Three charges in a plane, odd under reflection: a lower bound from the local energy, built term by term

Particles 1 and 2 move in the xy plane with masses 1 and 10 and charges −1 and −1, around a fixed particle 3 of charge 2. The distances of 1 and 2 from 3 are a and b, and from each other u. Throughout, ∇² stands for Σ∇ᵢ²/mᵢ and ∇f·∇g for Σ∇ᵢf·∇ᵢg/mᵢ, summed over the moving particles. E is the lowest level with orbital angular momentum 0 whose spatial wave function is odd under y → −y. In units with ħ = 1, in which the Coulomb energy of unit charges at unit distance is 1,
  H = −∇²/2 + V, with V = −2/a − 2/b + 1/u.
A large variational calculation gives E ≈ −9.11274 (computed), and the continuum for this symmetry starts at −80/9 (the symmetry rules out s orbitals). The task is to prove a lower bound without a basis set.

The configurations are |a − b| ≤ u ≤ a + b. The cosines of the triangle's angles at 1, 2 and 3 are c₁ = (a² + u² − b²)/(2au), c₂ = (b² + u² − a²)/(2bu) and c = (a² + b² − u²)/(2ab). The Cartesian coordinates x₁, y₁, x₂, y₂ are measured from 3. The lowest state is unique and has no nodes beyond those that its symmetry forces, so it is χ times a function of a, b and u, where χ = x₁y₂ − y₁x₂. As ∇²χ = 0, ∇²(χf) = χΔf, where Δf = ∇²f + 2∇χ·∇f/χ. Then
  |∇a|² = 1, |∇b|² = 1/10, |∇u|² = 11/10, ∇a·∇b = 0, ∇a·∇u = c₁, ∇b·∇u = c₂/10, Δa = 3/a, Δb = 3/(10b), Δu = 33/(10u).

The local energy of φ = χ exp(−S) is
  W = Hφ/φ = V + ΔS/2 − |∇S|²/2.
For any state ψ of this form, integration by parts gives ⟨ψ|H − W|ψ⟩ = ∫|∇ψ − ψ∇φ/φ|²/2 ≥ 0, so E ≥ inf W (Barta's inequality). Here S must be finite inside the region. It may have cusps, but no kink across a surface, which would add a delta function to W. W is concave in the coefficients of S, so optimizing them is a convex problem with one constraint for each configuration, and only a few constraints are active. Adding a multiple of f to S changes W at the rate Δf/2 − ∇S·∇f. It can raise the best bound by at most its coefficient times the sum of these rates, weighted by the active constraints' Lagrange multipliers. Limits are for ε → 0⁺. Where W diverges, the constraint is that its leading coefficient is not negative, and the rates are those of that coefficient. The rates use the printed coefficients. Multipliers and optimized values are only computed. The multipliers add up to 1, apart from those where W diverges, and negligible ones are left out. “Proved” means that W ≥ the bound, with its denominators cleared, was verified rigorously for all configurations by Bernstein subdivision. Proved bounds are rounded down, and the gaps and their percentages come from the bounds and E as printed.

Start with S = αa + βb + γu, for which
  W = (3α − 4)/(2a) + (3β − 40)/(20b) + (33γ + 20)/(20u) − α²/2 − β²/20 − 11γ²/20 − αγc₁ − βγc₂/10.
With γ = 0, β = 13.34 and α = 1.34, E ≥ −9.8 is proved, which leaves a gap of 0.69 to the computed E.
At the optimum, the active constraints are:
  (1) a = 1/ε + 0.5, b = 0.5, u = 1/ε (particle 1 far away, in line on the same side of 3): W → −α²/2 − αγ − β²/20 + βγ/10 − 11γ²/20 + 3β/10 − 4, multiplier 1
  (2) a = 0.5 + ε, b = ε, u = 0.5 (particle 2 at 3, in line on the same side of 3): εW → 3β/20 − 2, multiplier 6.9
  (3) a = ε, b = 0.5 + ε, u = 0.5 (particle 1 at 3, in line on the same side of 3): εW → 3α/2 − 2, multiplier 0.89
Constraint (1) lies on a = 1/ε + ℓ, b = ℓ, u = 1/ε for some ℓ, where
  W → (3β − 40)/(20ℓ) − (α + γ)²/2 − (β − γ)²/20.

Each new term comes from a scan of simple ones, with constants sized from the variational wave function. Every candidate in turn is added, with all the coefficients roughly optimized, and one is picked by how much of the gap it closes, with a penalty for a long Δf. The other candidates shown are sampled afterwards, favouring those that gain, but leaving out any that beat it or nearly tie. Pairs of the candidates shown are tried too, though some may be skipped. A pair is kept only if it looks clearly better than those tried that include the term picked and have no tiny coefficient. The search also tries dropping a term that it added earlier, or changing any constant in it. These tries are reported only when they are adopted.

Round 1. About 200 candidates are tried for a term δf, including these:
  f = a²/(b + u), Δf = 8/(b + u) − 3a²/(10b(b + u)²) − 33a²/(10u(b + u)²) − 4ac₁/(b + u)² + 2a²(6 + c₂)/(5(b + u)³).
  f = ab/(a + b), Δf = 3a/(10b(a + b)) + 3b/(a(a + b)) − a/(2(a + b)²) − 5b/(a + b)² + 11ab/(5(a + b)³).
  f = (u − a)²/(20 + a + u).
  f = ln(0.1 + b²), Δf = 4/(5(0.1 + b²)) − 2b²/(5(0.1 + b²)²).
  f = ln(0.01 + b²), Δf = 4/(5(0.01 + b²)) − 2b²/(5(0.01 + b²)²).
One more from the sample is left out, because its weighted sum of rates is unreliable.
With all the coefficients optimized again:
  f | rates at (1), (2), (3) | weighted sum | best δ | bound
  a²/(b + u) | −1.6, −0.15, 0 | −2.6 | −0.29 | −9.42
  ab/(a + b) | −1.0, 0.15, 1.5 | 1.4 | 0.71 | −9.33
  (u − a)²/(20 + a + u) | 0, 0, −0.074 | −0.066 | no gain (meaning under about 1% of what is left to gain)
  ln(0.1 + b²) | −3.1, 0, 0 | −3.1 | no gain
  ln(0.01 + b²) | −4.3, 0, 0 | −4.3 | no gain
Keep ab/(a + b), so that S = αa + βb + γu + δab/(a + b).
With δ = 0.7, γ = 0, β = 12.634 and α = 0.95, E ≥ −9.35 is proved, which leaves a gap of 0.24.
At the optimum, the active constraints are:
  (1) a = 1/ε² + 1/ε, b = 1/ε, u = 1/ε² (both far away, in line on the same side of 3): W → −α²/2 − αγ − β²/20 + βγ/10 − βδ/10 − 11γ²/20 + γδ/10 − δ²/20, multiplier 0.63
  (2) a = 1/ε², b = 1/ε, u = 1/ε² + 1/ε (both far away, in line on opposite sides of 3): W → −α²/2 − αγ − β²/20 − βγ/10 − βδ/10 − 11γ²/20 − γδ/10 − δ²/20, multiplier 0.37
  (3) a = 1/ε + ε, b = ε, u = 1/ε (particle 2 at 3, particle 1 far away, in line on the same side of 3): εW → 3β/20 + 3δ/20 − 2, multiplier 8
  (4) a = ε, b = 0.77ε, u = 1.77ε (both at 3, in line on opposite sides of 3): the coefficient of 1/ε in W, multiplier 0.65

Round 2. About 200 candidates are tried for a term ηf, including these:
  f = b/(5 + a + u), Δf = 3/(10b(5 + a + u)) − 3b/(a(5 + a + u)²) − 33b/(10u(5 + a + u)²) − c₂/(5(5 + a + u)²) + b(21 + 20c₁)/(5(5 + a + u)³).
  f = (a − b)/(3 + u), Δf = 3/(a(3 + u)) − 3/(10b(3 + u)) − 33(a − b)/(10u(3 + u)²) + (c₂ − 10c₁)/(5(3 + u)²) + 11(a − b)/(5(3 + u)³).
  f = ln(3 + (a − b)²), Δf = 6(a − b)/(a(3 + (a − b)²)) − 3(a − b)/(5b(3 + (a − b)²)) + 11/(5(3 + (a − b)²)) − 22(a − b)²/(5(3 + (a − b)²)²).
  f = 1/(5 + a + b + u), Δf = −3/(a(5 + a + b + u)²) − 3/(10b(5 + a + b + u)²) − 33/(10u(5 + a + b + u)²) + 2(11 + 10c₁ + c₂)/(5(5 + a + b + u)³).
  f = 1/(1 + b + u), Δf = −3/(10b(1 + b + u)²) − 33/(10u(1 + b + u)²) + 2(6 + c₂)/(5(1 + b + u)³).
  f = u²/(5 + a + b + u), Δf = 44/(5(5 + a + b + u)) − 3u²/(a(5 + a + b + u)²) − 3u²/(10b(5 + a + b + u)²) − u(77 + 40c₁ + 4c₂)/(10(5 + a + b + u)²) + 2u²(11 + 10c₁ + c₂)/(5(5 + a + b + u)³).
  f = ln(1 + a), Δf = 3/(a(1 + a)) − 1/(1 + a)².
With all the coefficients optimized again:
  f | rates at (1), (2), (3), (4) | weighted sum | best η | bound
  b/(5 + a + u) | 0, 0, 0, 0.039 | 0.025 | 1.8 | −9.296
  (a − b)/(3 + u) | 0, 0, 0, 0.44 | 0.29 | no gain
  ln(3 + (a − b)²) | 0, 0, 0, 0 | 0 | no gain
  1/(5 + a + b + u) | 0, 0, 0, −0.11 | −0.072 | −3.5 | −9.209
  1/(1 + b + u) | 0, 0, 0, −1.1 | −0.72 | −0.26 | −9.244
  u²/(5 + a + b + u) | 0.86, −1.1, −0.038, 0 | −0.17 | no gain
  ln(1 + a) | 0, 0, 0, 1.5 | 0.98 | 0.37 | −9.164
Keep ln(1 + a), so that S = αa + βb + γu + δab/(a + b) + η ln(1 + a).
With η = 0.37, δ = 0.54, γ = −0.016, β = 12.829 and α = 0.66, E ≥ −9.166 is proved, which leaves a gap of 0.053.
At the optimum, the active constraints are:
  (1) a = 1.43, b = 0.096, u = 1.526 (in line on opposite sides of 3): multiplier 0.47
  (2) a = 2.962, b = 0.092, u = 2.87 (in line on the same side of 3): multiplier 0.36
  (3) a = 1/ε² + 1/ε, b = 1/ε, u = 1/ε² (both far away, in line on the same side of 3): W → −α²/2 − αγ − β²/20 + βγ/10 − βδ/10 − 11γ²/20 + γδ/10 − δ²/20, multiplier 0.12
  (4) a = 1.1, b = 1/ε + 1.1, u = 1/ε (particle 2 far away, in line on the same side of 3): multiplier 0.03
  (5) a = 0.4, b = 0.6, u = 1 (in line on opposite sides of 3): multiplier 0.02
Constraint (4) lies on a = ℓ, b = 1/ε + ℓ, u = 1/ε for some ℓ, where
  W → (3α + 3δ − 4)/(2ℓ) − (β + γ)²/20 + 3η/(2ℓ(1 + ℓ)) − η/(2(1 + ℓ)²) − (α − γ + δ + η/(1 + ℓ))²/2.

Round 3. About 190 candidates are tried for a term ζf, including these:
  f = (a − b)²/(3 + a + b)³, Δf = 6(a − b)/(a(3 + a + b)³) − 3(a − b)/(5b(3 + a + b)³) + 11/(5(3 + a + b)³) − 9(a − b)²/(a(3 + a + b)⁴) − 9(a − b)²/(10b(3 + a + b)⁴) − 54(a − b)/(5(3 + a + b)⁴) + 66(a − b)²/(5(3 + a + b)⁵).
  f = b(u − a)/(2 + a + u).
  f = a²/(10 + a), Δf = 8/(10 + a) − 7a/(10 + a)² + 2a²/(10 + a)³.
  f = u/(1 + a + b), Δf = 33/(10u(1 + a + b)) − (10c₁ + c₂)/(5(1 + a + b)²) − 3u/(a(1 + a + b)²) − 3u/(10b(1 + a + b)²) + 11u/(5(1 + a + b)³).
With all the coefficients optimized again:
  f | rates at (1), (2), (3), (4), (5) | weighted sum | best ζ | bound
  (a − b)²/(3 + a + b)³ | −0.0048, −0.015, 0, 0, −0.0021 | −0.0077 | −0.38 | −9.163
  b(u − a)/(2 + a + u) | −0.00058, 0.000013, 0, −1.2, −0.78 | −0.052 | −0.093 | −9.161
  a²/(10 + a) | 0.13, −0.048, −0.64, 0.068, 0.29 | −0.025 | −0.049 | −9.163
  u/(1 + a + b) | −0.60, 0.27, 0, 0, −0.91 | −0.20 | −0.093 | −9.154
Keep u/(1 + a + b), so that S = αa + βb + γu + δab/(a + b) + η ln(1 + a) + ζu/(1 + a + b).
With ζ = −0.09, η = 0.36, δ = 0.56, γ = 0.012, β = 12.8 and α = 0.64, E ≥ −9.156 is proved, which leaves a gap of 0.043.
At the optimum, the active constraints are:
  (1) a = 2.405, b = 0.095, u = 2.31 (in line on the same side of 3): multiplier 0.501
  (2) a = 2.04, b = 0.128, u = 2.168 (in line on opposite sides of 3): multiplier 0.45
  (3) a = 1.1, b = 1/ε, u = 1/ε + 1.1 (particle 2 far away, in line on opposite sides of 3): multiplier 0.02
  (4) a = 1/ε², b = 1/ε, u = 1/ε² + 1/ε (both far away, in line on opposite sides of 3): W → −α²/2 − αγ − β²/20 − βγ/10 − βδ/10 − 11γ²/20 − γδ/10 − δ²/20, multiplier 0.02
  (5) a = 0.3, b = 0.3, u = 0.6 (in line on opposite sides of 3): multiplier 0.009
  (6) a = ε, b = ε, u = 2ε (both at 3, in line on opposite sides of 3): εW → 3α/2 + 3β/20 + 33γ/40 + 11δ/40 + 33ζ/40 + 3η/2 − 7/2, multiplier 0.03
Constraint (3) lies on a = ℓ, b = 1/ε, u = 1/ε + ℓ for some ℓ, where
  W → (3α + 3δ − 4)/(2ℓ) − (β + γ)²/20 + 3η/(2ℓ(1 + ℓ)) − η/(2(1 + ℓ)²) − (α + γ + δ + η/(1 + ℓ))²/2.

Round 4. About 190 candidates are tried for a term κf, including these:
  f = ln(3 + a), Δf = 3/(a(3 + a)) − 1/(3 + a)².
  f = ln(0.1 + b²).
  f = ln(0.05 + a + b − u), Δf = 3/(a(0.05 + a + b − u)) + 3/(10b(0.05 + a + b − u)) − 33/(10u(0.05 + a + b − u)) − (11 − 10c₁ − c₂)/(5(0.05 + a + b − u)²).
  f = (b − u)²/(10 + a)², Δf = 3(b − u)/(5b(10 + a)²) − 33(b − u)/(5u(10 + a)²) + 2(6 − c₂)/(5(10 + a)²) − 6(b − u)²/(a(10 + a)³) + 8c₁(b − u)/(10 + a)³ + 6(b − u)²/(10 + a)⁴.
With all the coefficients optimized again:
  f | rates at (1), (2), (3), (4), (5), (6) | weighted sum | best κ | bound
  ln(3 + a) | −0.0404, −0.0253, −0.0346, 0, 1.16, 0.5 | −0.0069 | no gain
  ln(0.1 + b²) | 1.2, 0.27, 0, 0, −2.5, 0 | 0.70 | 0.019 | −9.148
  ln(0.05 + a + b − u) | −8.4, 23, 27, 0, 55, 17 | 7.7 | 0.00019 | −9.153
  (b − u)²/(10 + a)² | 0.036, −0.030, −0.020, 0, 0.015, 0 | 0.0043 | 0.43 | −9.153
Keep ln(0.1 + b²), so that S = αa + βb + γu + δab/(a + b) + η ln(1 + a) + ζu/(1 + a + b) + κ ln(0.1 + b²).
With κ = 0.02, ζ = −0.07, η = 0.4, δ = 0.6, γ = 0.001, β = 12.737 and α = 0.617, E ≥ −9.149 is proved, which leaves a gap of 0.036.
At the optimum, the active constraints are:
  (1) a = 2.033, b = 0.073, u = 1.96 (in line on the same side of 3): multiplier 0.47
  (2) a = 1.85, b = 0.187, u = 2.037 (in line on opposite sides of 3): multiplier 0.35
  (3) a = 1/ε, b = 0.5, u = 1/ε + 0.5 (particle 1 far away, in line on opposite sides of 3): multiplier 0.13
  (4) a = 0.44, b = 0.4, u = 0.84 (in line on opposite sides of 3): multiplier 0.03
  (5) a = 5.13, b = 0.23, u = 4.9 (in line on the same side of 3): multiplier 0.02
Constraint (3) lies on a = 1/ε, b = ℓ, u = 1/ε + ℓ for some ℓ, where
  W → (3β + 3δ − 40)/(20ℓ) − (α + γ)²/2 + 2κ/(5(0.1 + ℓ²)) − κℓ²/(5(0.1 + ℓ²)²) − (β + γ + δ + 2κℓ/(0.1 + ℓ²))²/20.

Round 5. About 180 candidates are tried for a term νf, including these:
  f = ln(50 + a² + u²), Δf = 84/(5(50 + a² + u²)) − 4a²/(50 + a² + u²)² − 22u²/(5(50 + a² + u²)²) − 8auc₁/(50 + a² + u²)².
  f = ln(5 + a + u), Δf = 3/(a(5 + a + u)) + 33/(10u(5 + a + u)) − (21 + 20c₁)/(10(5 + a + u)²).
  f = (a − b)²/(3 + a + b)³.
  f = a²/(b + u).
  f = au/(a + u), Δf = (33a⁴ + 31a³u − 20ab²u + 30au³ + 30u⁴)/(10au(a + u)³).
  f = ln(20 + a + u), Δf = 3/(a(20 + a + u)) + 33/(10u(20 + a + u)) − (21 + 20c₁)/(10(20 + a + u)²).
With all the coefficients optimized again:
  f | rates at (1), (2), (3), (4), (5) | weighted sum | best ν | bound
  ln(50 + a² + u²) | 0.12, −0.060, 0, 0.070, 0.057 | 0.039 | 0.045 | −9.146
  ln(5 + a + u) | 0.13, −0.16, 0, 0.28, 0.031 | 0.014 | 0.064 | −9.147
  (a − b)²/(3 + a + b)³ | −0.033, 0.021, 0, 0.023, 0.021 | −0.0071 | −0.14 | −9.147
  a²/(b + u) | −2.2, 1.5, 1.8, 2.2, −1.1 | −0.23 | −0.058 | −9.140
  au/(a + u) | 0.36, −0.28, −0.64, 0.91, 0.16 | 0.019 | 0.17 | −9.144
  ln(20 + a + u) | 0.056, −0.055, 0, 0.092, 0.018 | 0.010 | 0.15 | −9.146
Keep a²/(b + u), so that S = αa + βb + γu + δab/(a + b) + η ln(1 + a) + ζu/(1 + a + b) + κ ln(0.1 + b²) + νa²/(b + u).
With ν = −0.06, κ = 0.018, ζ = −0.07, η = 0.35, δ = 0.47, γ = −0.0556, β = 12.8034 and α = 0.732, E ≥ −9.141 is proved, which leaves a gap of 0.028.

In all, S = 0.732a + 12.8034b − 0.0556u + 0.47ab/(a + b) + 0.35 ln(1 + a) − 0.07u/(1 + a + b) + 0.018 ln(0.1 + b²) − 0.06a²/(b + u)
gives E ≥ −9.141. The gap is 4.1% of the first one, and 13% of the binding energy. Optimized, all the terms give −9.140, and leaving out one that was added earlier would give:
  without ab/(a + b): −9.34
  without ln(1 + a): −9.304
  without u/(1 + a + b): −9.153
  without ln(0.1 + b²): −9.151